Anticommutators of three-fermion operators for the Hubbard model on a graph of seven sites and nine bonds

The number of electrons is free. H is the hopping below for each spin, plus U(n↑ − ½)(n↓ − ½) on each site. Enclose the lowest eigenvalue E₀ for
  (a) the hopping (−3c₁†c₂ − 4c₁†c₃ − 3c₂†c₄ − 3c₃†c₅ − 3c₃†c₆ − 4c₄†c₇ − 4c₅†c₆ − 3c₅†c₇ − 3c₆†c₇ + h.c.), with U = 8
  (b) the hopping (−c₁†c₂ − c₁†c₃ − c₂†c₄ − 4c₃†c₅ − 4c₃†c₆ − c₄†c₇ − 3c₅†c₆ − 4c₅†c₇ − 4c₆†c₇ + h.c.), with U = 8
  (c) the hopping (−3c₁†c₂ − 2c₁†c₃ − 3c₂†c₄ − 2c₃†c₅ − 2c₃†c₆ − 2c₄†c₇ − 3c₅†c₆ − 2c₅†c₇ − 2c₆†c₇ + h.c.), with U = 8
  (d) the hopping (−c₁†c₂ − 4c₁†c₃ − c₂†c₄ − c₃†c₅ − c₃†c₆ − 4c₄†c₇ − c₅†c₆ − c₅†c₇ − c₆†c₇ + h.c.), with U = 16

Bounds are rounded outwards (lower ones down, upper ones up). Percentages come from the rounded numbers as printed.

(a) For the annihilator χ of one site and spin, let ζ = 2n − 1 for the opposite spin there. Let η be (U/8)ζχ plus each neighbour's annihilator times a share of that bond's hopping. Then η†η + ηη† is the number r², the sum of the squared coefficients. With A = rχ + η and B = rχ − η, A†A + BB† = 2r(r + K), where K is the site's shares of the bonds plus half its interaction. So K ≥ −r. Take
  at c₁, η = ζc₁ − (3/2)c₂ − 2c₃, r² = 1 + 9/4 + 4 = 29/4
  at c₂, η = ζc₂ − (3/2)c₁ − (3/2)c₄, r² = 1 + 9/4 + 9/4 = 11/2
  at c₃, η = ζc₃ − 2c₁ − (3/2)c₅ − (3/2)c₆, r² = 1 + 4 + 9/4 + 9/4 = 19/2
  at c₄, η = ζc₄ − (3/2)c₂ − 2c₇, r² = 1 + 9/4 + 4 = 29/4
  at c₅, η = ζc₅ − (3/2)c₃ − 2c₆ − (3/2)c₇, r² = 1 + 9/4 + 4 + 9/4 = 19/2
  at c₆, η = ζc₆ − (3/2)c₃ − 2c₅ − (3/2)c₇, r² = 1 + 9/4 + 4 + 9/4 = 19/2
  at c₇, η = ζc₇ − 2c₄ − (3/2)c₅ − (3/2)c₆, r² = 1 + 4 + 9/4 + 9/4 = 19/2
Each bond's two shares add up to its hopping, so H is the sum of the K over sites and spins, and E₀ ≥ −2(√29/2 + √22/2 + √38/2 + √29/2 + √38/2 + √38/2 + √38/2) = −√22 − 2√29 − 4√38 ≥ −40.1185.

For an upper bound, use a product of dimers, between which hopping has mean 0. A dimer with hopping t and repulsions U and U′ has the ground-state energy −√(4t² + (U + U′)²/16), and a lone electron has −U/4. Take the dimers 1–3, 4–7 and 5–6, and one electron on each remaining site. Then E₀ ≤ −√(64 + 16) − √(64 + 16) − √(64 + 16) − 2 = −2 − 12√5 ≤ −28.8328.

Hence −40.1185 ≤ E₀ ≤ −28.8328, a gap of 76% of the trial energy's depth below the level of separate atoms (at −14).

(b) Take
  at c₁, η = ζc₁ − (1/2)c₂ − (1/2)c₃, r² = 1 + 1/4 + 1/4 = 3/2
  at c₂, η = ζc₂ − (1/2)c₁ − (1/2)c₄, r² = 1 + 1/4 + 1/4 = 3/2
  at c₃, η = ζc₃ − (1/2)c₁ − (3/2)c₅ − (3/2)c₆, r² = 1 + 1/4 + 9/4 + 9/4 = 23/4
  at c₄, η = ζc₄ − (1/2)c₂ − (1/2)c₇, r² = 1 + 1/4 + 1/4 = 3/2
  at c₅, η = ζc₅ − (5/2)c₃ − (3/2)c₆ − (5/2)c₇, r² = 1 + 25/4 + 9/4 + 25/4 = 63/4
  at c₆, η = ζc₆ − (5/2)c₃ − (3/2)c₅ − (5/2)c₇, r² = 1 + 25/4 + 9/4 + 25/4 = 63/4
  at c₇, η = ζc₇ − (1/2)c₄ − (3/2)c₅ − (3/2)c₆, r² = 1 + 1/4 + 9/4 + 9/4 = 23/4
So E₀ ≥ −2(√6/2 + √6/2 + √23/2 + √6/2 + 3√7/2 + 3√7/2 + √23/2) = −3√6 − 6√7 − 2√23 ≥ −32.8147.

Take the dimers 1–2, 3–6 and 5–7, and one electron on each remaining site. Then E₀ ≤ −√(4 + 16) − √(64 + 16) − √(64 + 16) − 2 = −2 − 10√5 ≤ −24.3606.

Hence −32.8147 ≤ E₀ ≤ −24.3606, a gap of 82% of the trial energy's depth below the level of separate atoms (at −14).

(c) Take
  at c₁, η = ζc₁ − c₂ − c₃, r² = 1 + 1 + 1 = 3
  at c₂, η = ζc₂ − 2c₁ − 2c₄, r² = 1 + 4 + 4 = 9
  at c₃, η = ζc₃ − c₁ − c₅ − c₆, r² = 1 + 1 + 1 + 1 = 4
  at c₄, η = ζc₄ − c₂ − c₇, r² = 1 + 1 + 1 = 3
  at c₅, η = ζc₅ − c₃ − (3/2)c₆ − c₇, r² = 1 + 1 + 9/4 + 1 = 21/4
  at c₆, η = ζc₆ − c₃ − (3/2)c₅ − c₇, r² = 1 + 1 + 9/4 + 1 = 21/4
  at c₇, η = ζc₇ − c₄ − c₅ − c₆, r² = 1 + 1 + 1 + 1 = 4
So E₀ ≥ −2(√3 + 3 + 2 + √3 + √21/2 + √21/2 + 2) = −14 − 4√3 − 2√21 ≥ −30.0934.

Take the dimers 1–3, 2–4 and 5–6, and one electron on each remaining site. Then E₀ ≤ −√(16 + 16) − √(36 + 16) − √(36 + 16) − 2 = −2 − 4√2 − 4√13 ≤ −22.0790.

Hence −30.0934 ≤ E₀ ≤ −22.0790, a gap of 99% of the trial energy's depth below the level of separate atoms (at −14).

(d) Take
  at c₁, η = 2ζc₁ − (1/2)c₂ − 2c₃, r² = 4 + 1/4 + 4 = 33/4
  at c₂, η = 2ζc₂ − (1/2)c₁ − (1/2)c₄, r² = 4 + 1/4 + 1/4 = 9/2
  at c₃, η = 2ζc₃ − 2c₁ − (1/2)c₅ − (1/2)c₆, r² = 4 + 4 + 1/4 + 1/4 = 17/2
  at c₄, η = 2ζc₄ − (1/2)c₂ − 2c₇, r² = 4 + 1/4 + 4 = 33/4
  at c₅, η = 2ζc₅ − (1/2)c₃ − (1/2)c₆ − (1/2)c₇, r² = 4 + 1/4 + 1/4 + 1/4 = 19/4
  at c₆, η = 2ζc₆ − (1/2)c₃ − (1/2)c₅ − (1/2)c₇, r² = 4 + 1/4 + 1/4 + 1/4 = 19/4
  at c₇, η = 2ζc₇ − 2c₄ − (1/2)c₅ − (1/2)c₆, r² = 4 + 4 + 1/4 + 1/4 = 17/2
So E₀ ≥ −2(√33/2 + 3√2/2 + √34/2 + √33/2 + √19/2 + √19/2 + √34/2) = −3√2 − 2√19 − 2√33 − 2√34 ≥ −36.1115.

Take the dimers 1–3, 4–7 and 5–6, and one electron on each remaining site. Then E₀ ≤ −√(64 + 64) − √(64 + 64) − √(4 + 64) − 4 = −4 − 16√2 − 2√17 ≤ −34.8736.

Hence −36.1115 ≤ E₀ ≤ −34.8736, a gap of 18% of the trial energy's depth below the level of separate atoms (at −28).